17 free fermions in an undecomino

· A B ·
C D E ·
F G H I
J · K ·

A to K are unit squares. Spinless fermions fill the lowest 17 levels λₙ of the continuum −∇² in their union, which has hard walls. Bound each level and the total energy. Do these levels obey Pólya's conjecture?

Bounds are rounded outwards (lower ones down, upper ones up), and the levels' ratios to Pólya's bound are rounded down. Gaps and percentages come from the printed bounds.

With area 11, the Li–Yau bound on the sum is 2π×17²/11 ≥ 165.0. Cutting the region into rectangles, and freeing each side that isn't entirely wall, lowers every level. A rectangle's levels are π² times the sum of (half-waves/length)² along x and y:

piece | size | hard on | levels/π²
AB | 2×1 | left, right, top | (1/2)² + (1/2)² = 1/2; 1 + (1/2)² = 5/4; too high: (1/2)² + (3/2)² = 5/2
CDEFGH | 3×2 | left | (1/6)² + 0 = 1/36; (1/2)² + 0 = 1/4; (1/6)² + (1/2)² = 5/18; (1/2)² + (1/2)² = 1/2; (5/6)² + 0 = 25/36; (5/6)² + (1/2)² = 17/18; (1/6)² + 1 = 37/36; (1/2)² + 1 = 5/4; (7/6)² + 0 = 49/36; (7/6)² + (1/2)² = 29/18; (5/6)² + 1 = 61/36; (3/2)² + 0 = 9/4; too high: (1/6)² + (3/2)² = 41/18
I | 1×1 | right, bottom, top | (1/2)² + 1 = 5/4; too high: (3/2)² + 1 = 13/4
J, K | 1×1 | left, right, bottom | 1 + (1/2)² = 5/4; too high: 1 + (3/2)² = 13/4

Hard partitions raise every level:

piece | size | levels/π²
ABDEGH | 2×3 | (1/2)² + (1/3)² = 13/36; (1/2)² + (2/3)² = 25/36; 1 + (1/3)² = 10/9; (1/2)² + 1 = 5/4; 1 + (2/3)² = 13/9; 1 + 1 = 2; (1/2)² + (4/3)² = 73/36; (3/2)² + (1/3)² = 85/36; (3/2)² + (2/3)² = 97/36; 1 + (4/3)² = 25/9; (1/2)² + (5/3)² = 109/36; too high: (3/2)² + 1 = 13/4
CFJ | 1×3 | 1 + (1/3)² = 10/9; 1 + (2/3)² = 13/9; 1 + 1 = 2; 1 + (4/3)² = 25/9; too high: 1 + (5/3)² = 34/9
I, K | 1×1 | 1 + 1 = 2; too high: 1 + 2² = 5

Crouzeix–Raviart levels μₙ on triangles of diameter at most h give 1/λₙ ≤ 1/μₙ + (0.1893h)² (Liu). This proves λ₁₉ ≥ 28.6, which lets the Lehmann–Goerisch method turn 18 piecewise polynomial Ritz functions into lower bounds. Level by level, there are four lower bounds and two upper ones:

n | ≥ cut | ≥ enclosing 4×4 box | ≥ Liu | ≥ Lehmann | ≤ Ritz | ≤ partitioned
1 | 0.27 | 1.23 | 2.56 | 2.5903 | 2.5904 | 3.57
2 | 2.46 | 3.08 | 5.37 | 5.4138 | 5.4139 | 6.86
3 | 2.74 | 3.08 | 5.94 | 6.0393 | 6.0395 | 10.97
4 | 4.93 | 4.93 | 9.30 | 9.4275 | 9.4276 | 10.97
5 | 4.93 | 6.16 | 10.06 | 10.2369 | 10.2371 | 12.34
6 | 6.85 | 6.16 | 11.33 | 11.4663 | 11.4664 | 14.26
7 | 9.32 | 8.01 | 12.62 | 12.8055 | 12.8056 | 14.26
8 | 10.14 | 8.01 | 14.36 | 14.6194 | 14.6196 | 19.74
9 | 12.33 | 10.48 | 14.83 | 15.0686 | 15.0688 | 19.74
10 | 12.33 | 10.48 | 16.10 | 16.3505 | 16.3506 | 19.74
11 | 12.33 | 11.10 | 19.12 | 19.4636 | 19.4641 | 19.74
12 | 12.33 | 12.33 | 19.16 | 19.5149 | 19.5155 | 20.02
13 | 12.33 | 12.33 | 19.35 | 19.7391 | 19.7393 | 23.31
14 | 13.43 | 15.42 | 21.92 | 22.4440 | 22.4451 | 26.60
15 | 15.90 | 15.42 | 23.85 | 24.4379 | 24.4404 | 27.42
16 | 16.72 | 16.03 | 24.90 | 25.5488 | 25.5527 | 27.42
17 | 22.20 | 16.03 | 25.97 | 26.5924 | 26.6072 | 29.89

Below, bracketing sums the cut and partitioned columns, and the finer Liu row and the last row sum theirs. The other rows are separate runs. Rows with a polynomial degree use Lehmann–Goerisch and Ritz, on meshes that are plain or graded towards the re-entrant corners. Liu's totals are compared with the last upper bound.

method | size | total ≥ | total ≤ | gap/upper | time
bracketing | 5 and 4 pieces | 171 | 307 | 44% | –
Liu, h = 0.50 | 246 edges | 202.8 | – | 23% | 60 ms
Liu, h = 0.13 | 4152 edges | 256.7 | – | 1.9% | 0.6 s
degree 2 | 71 functions | no bound, as Ritz value 18 is 33.96 | 294.8 | – | 8 ms
degree 3 | 172 functions | 240 | 265 | 9.4% | 30 ms
degree 3, graded | 682 functions | 251 | 263 | 4.6% | 70 ms
degree 5, graded | 3406 functions | 261.758 | 261.784 | 0.0099% | 0.3 s

Pólya's λₙ ≥ 4πn/11 holds for all 17: in order, the levels are at least 2.26, 2.36, 1.76, 2.06, 1.79, 1.67, 1.60, 1.59, 1.46, 1.43, 1.54, 1.42, 1.32, 1.40, 1.42, 1.39, 1.36 times as high. Summed, it would give 174.7, or 67% of the last upper bound.